Ground-state bootstrap of a triangle of double wells with a tail

On the whole of ℝ⁴, with ħ = 1, H = ½(p_x² + p_y² + p_z² + p_w²) + V and
  V = −(x² + y² + z² + w²) + 0.5(x⁴ + y⁴ + z⁴ + w⁴) + 0.5[(x − y)² + (x − z)² + (y − z)² + (z − w)²].
Bound the ground energy E₀ on both sides.

Bounds, including derived ones, are rounded outwards (lower ones down, upper ones up). Widths and growth factors come from the printed numbers.

Expanded, V = 0.5x⁴ + 0.5y⁴ + 0.5z⁴ + 0.5w⁴ − xy − xz − yz + 0.5z² − zw − 0.5w². The ground state is invariant under (x, y, z, w) → (−x, −y, −z, −w) and (x, y) → (y, x). The partial derivatives of V are
  V_x = 2x³ − y − z
  V_y = 2y³ − x − z
  V_z = 2z³ − x − y + z − w
  V_w = 2w³ − z − w
Stationarity, ⟨[H, O]⟩ = 0, gives
  O = xp_x: ⟨p_x²⟩ = 2⟨x⁴⟩ − ⟨xy⟩ − ⟨xz⟩
  O = zp_z: ⟨p_z²⟩ = 2⟨z⁴⟩ − ⟨xz⟩ − ⟨yz⟩ + ⟨z²⟩ − ⟨zw⟩
  O = wp_w: ⟨p_w²⟩ = 2⟨w⁴⟩ − ⟨zw⟩ − ⟨w²⟩
  O = xp_z − zp_x: −2⟨x³z⟩ + 2⟨xz³⟩ − ⟨x²⟩ − ⟨xy⟩ + ⟨xz⟩ − ⟨xw⟩ + ⟨yz⟩ + ⟨z²⟩ = 0
  O = xp_w − wp_x: −2⟨x³w⟩ + 2⟨xw³⟩ − ⟨xz⟩ − ⟨xw⟩ + ⟨yw⟩ + ⟨zw⟩ = 0
  O = yp_z − zp_y: −2⟨y³z⟩ + 2⟨yz³⟩ − ⟨xy⟩ + ⟨xz⟩ − ⟨y²⟩ + ⟨yz⟩ − ⟨yw⟩ + ⟨z²⟩ = 0
So E₀ = ⟨ε⟩, with ε = 1.5x⁴ + 1.5y⁴ + 1.5z⁴ + 1.5w⁴ − 2xy − 2xz − 2yz + z² − 2zw − w².

Every state has ⟨O†O⟩ ≥ 0, and the ground state also has ⟨O†[H, O]⟩ ≥ 0, as O cannot lower its energy. For O = ∂_x + W, with a polynomial W, these are ⟨P⟩ ≥ 0 and ⟨N⟩ ≥ 0, where
  P = xV_x + W² − W_x, N = ½V_xx − 2WV_x + 0.5|∇W|², and likewise in the other variables.

From below:
  O = ∂_x + 1.2x − 0.5y − 0.5z − 0.1w: P₁ = 2x⁴ + 1.44x² − 2.2xy − 2.2xz − 0.24xw + 0.25y² + 0.5yz + 0.1yw + 0.25z² + 0.1zw + 0.01w² − 1.2
  O = ∂_y − 0.5x + 1.2y − 0.5z − 0.1w: P₂ = 2y⁴ + 0.25x² − 2.2xy + 0.5xz + 0.1xw + 1.44y² − 2.2yz − 0.24yw + 0.25z² + 0.1zw + 0.01w² − 1.2
  O = ∂_z − 0.5x − 0.5y + 1.5z − 0.4w: P₃ = 2z⁴ + 0.25x² + 0.5xy − 2.5xz + 0.4xw + 0.25y² − 2.5yz + 0.4yw + 3.25z² − 2.2zw + 0.16w² − 1.5
  O = ∂_w − 0.1x − 0.1y − 0.4z + 0.9w: P₄ = 2w⁴ + 0.01x² + 0.02xy + 0.08xz − 0.18xw + 0.01y² + 0.08yz − 0.18yw + 0.16z² − 1.72zw − 0.19w² − 0.9
  ε − 0.5P₁ − 0.5P₂ − 0.5P₃ − 0.5P₄ = 0.5x⁴ + 0.5y⁴ + 0.5z⁴ + 0.5w⁴ − 0.975x² − 0.06xy + 0.06xz − 0.04xw − 0.975y² + 0.06yz − 0.04yw − 0.955z² − 0.14zw − 0.995w² + 2.4
This is 0.2 plus a sum of squares, whose exact Gram matrix has size 11.
Hence E₀ ≥ 0.2.

From above:
  O = ∂_x + 2.3x − 0.2y − 0.1z − 0.1w: N₅ = −9.2x⁴ + 0.8x³y + 0.4x³z + 0.4x³w + 3x² + 4.6xy + 4.6xz − 0.4y² − 0.6yz − 0.2yw − 0.2z² − 0.2zw + 2.675
  O = ∂_y − 0.2x + 2.3y − 0.1z − 0.1w: N₆ = 0.8xy³ − 9.2y⁴ + 0.4y³z + 0.4y³w − 0.4x² + 4.6xy − 0.6xz − 0.2xw + 3y² + 4.6yz − 0.2z² − 0.2zw + 2.675
  O = ∂_z − 0.1x − 0.1y + 2.2z − 0.1w: N₇ = 0.4xz³ + 0.4yz³ − 8.8z⁴ + 0.4z³w − 0.2x² − 0.4xy + 4.6xz − 0.4xw − 0.2y² + 4.6yz − 0.4yw − 1.4z² + 4.6zw − 0.2w² + 2.935
  O = ∂_w − 0.1x − 0.1y − 0.1z + 2.1w: N₈ = 0.4xw³ + 0.4yw³ + 0.4zw³ − 8.4w⁴ − 0.2xz − 0.2xw − 0.2yz − 0.2yw − 0.2z² + 4zw + 7.2w² + 1.72
  −ε − 0.2N₅ − 0.2N₆ − 0.23N₇ − 0.21N₈ = 0.34x⁴ − 0.16x³y − 0.08x³z − 0.08x³w − 0.16xy³ − 0.092xz³ − 0.084xw³ + 0.34y⁴ − 0.08y³z − 0.08y³w − 0.092yz³ − 0.084yw³ + 0.524z⁴ − 0.092z³w − 0.084zw³ + 0.264w⁴ − 0.474x² + 0.252xy + 0.184xz + 0.174xw − 0.474y² + 0.184yz + 0.174yw − 0.556z² + 0.182zw − 0.466w² − 2.10625
This is −2.94 plus a sum of squares, whose exact Gram matrix has size 11.
Hence E₀ ≤ 2.94.

Give weight 1 to x, y, z and w and weight 2 to each momentum. Both conditions, for all O up to a total weight, and stationarity, for products of two such O, form a semidefinite program in the moments. Its least and greatest ⟨H⟩ bound E₀, and its duals are checked exactly. The width between the bounds is relative to the zero-point energy, E₀ − min V ≈ 3.82.

constraints | free moments | lower | upper | width | seconds
⟨V⟩ with position moments only | 29 | −2.0001 | none | — | 0.05
weight 2, without ⟨O†[H, O]⟩ ≥ 0 | 26 | 0.41 | none | — | 0.06
weight 2 (19 operators) | 26 | 0.41 | 2.83 | 0.63 | 0.1
weight 3 (55 operators) | 88 | 1.789 | 2.06 | 0.071 | 1
weight 4 (140 operators) | 228 | 1.81522 | 1.845 | 0.0078 | 20

Trial states give E₀ ≤ 2.08 (Hartree product) and E₀ ≤ 1.81573 (15 oscillator states a variable). The bootstrap's upper bound passes the first at weight 3.

With constraints left out at weight 3, each bound's distance from the opposite end of the best interval, [1.81522, 1.81573], grows by the factor in brackets:

restriction | lower | upper
momenta appear in no product | 1.774 (×1.6) | 2.64 (×3.4)
no O above weight 2 mixes variables | 1.745 (×2.6) | 2.09 (×1.1)
⟨O†O⟩ only without momenta | −0.33 (×80) | 2.65 (×3.4)
no O of weight 3 acts on x or y | 1.14 (×25) | 2.40 (×2.4)
no O of weight 3 acts on z | 1.55 (×9.9) | 2.12 (×1.2)

The same constraints bound other means. The further columns are uncertified.

mean of | certified at weight 3 | a loose optimum at weight 2, without ⟨O†[H, O]⟩ ≥ 0 | Hartree product state
x² | [0.40, 0.63] | 1.018 | 0.45
z² | [0.37, 0.60] | 0.97 | 0.40
w² | [0.44, 0.66] | 1.05 | 0.50
xy | [0.13, 0.38] | 0.73 | 0.11
zw | [0.09, 0.35] | 0.68 | 0.089
yw | [0.01, 0.31] | 0.60 | 0.089
x⁴ | [0.49, 0.83] | 1.036 | 0.50
p_x² | [0.72, 0.93] | 0.62 | 0.78

The loose optimum has ⟨x⁴⟩/⟨x²⟩² = 1.00, as if |x| took a single value, while the true ratio is in [1.2, 5.2]. The variance of w is at least 0.44, so the dipole sum rule makes its polarizability at least 4 × 0.44² ≥ 0.774. The harmonic approximation min V + ½Σω, with min V ≈ −2 and ω ≈ 2, 2.24, 2.65, 2.83, gives 2.86, which is provably too high.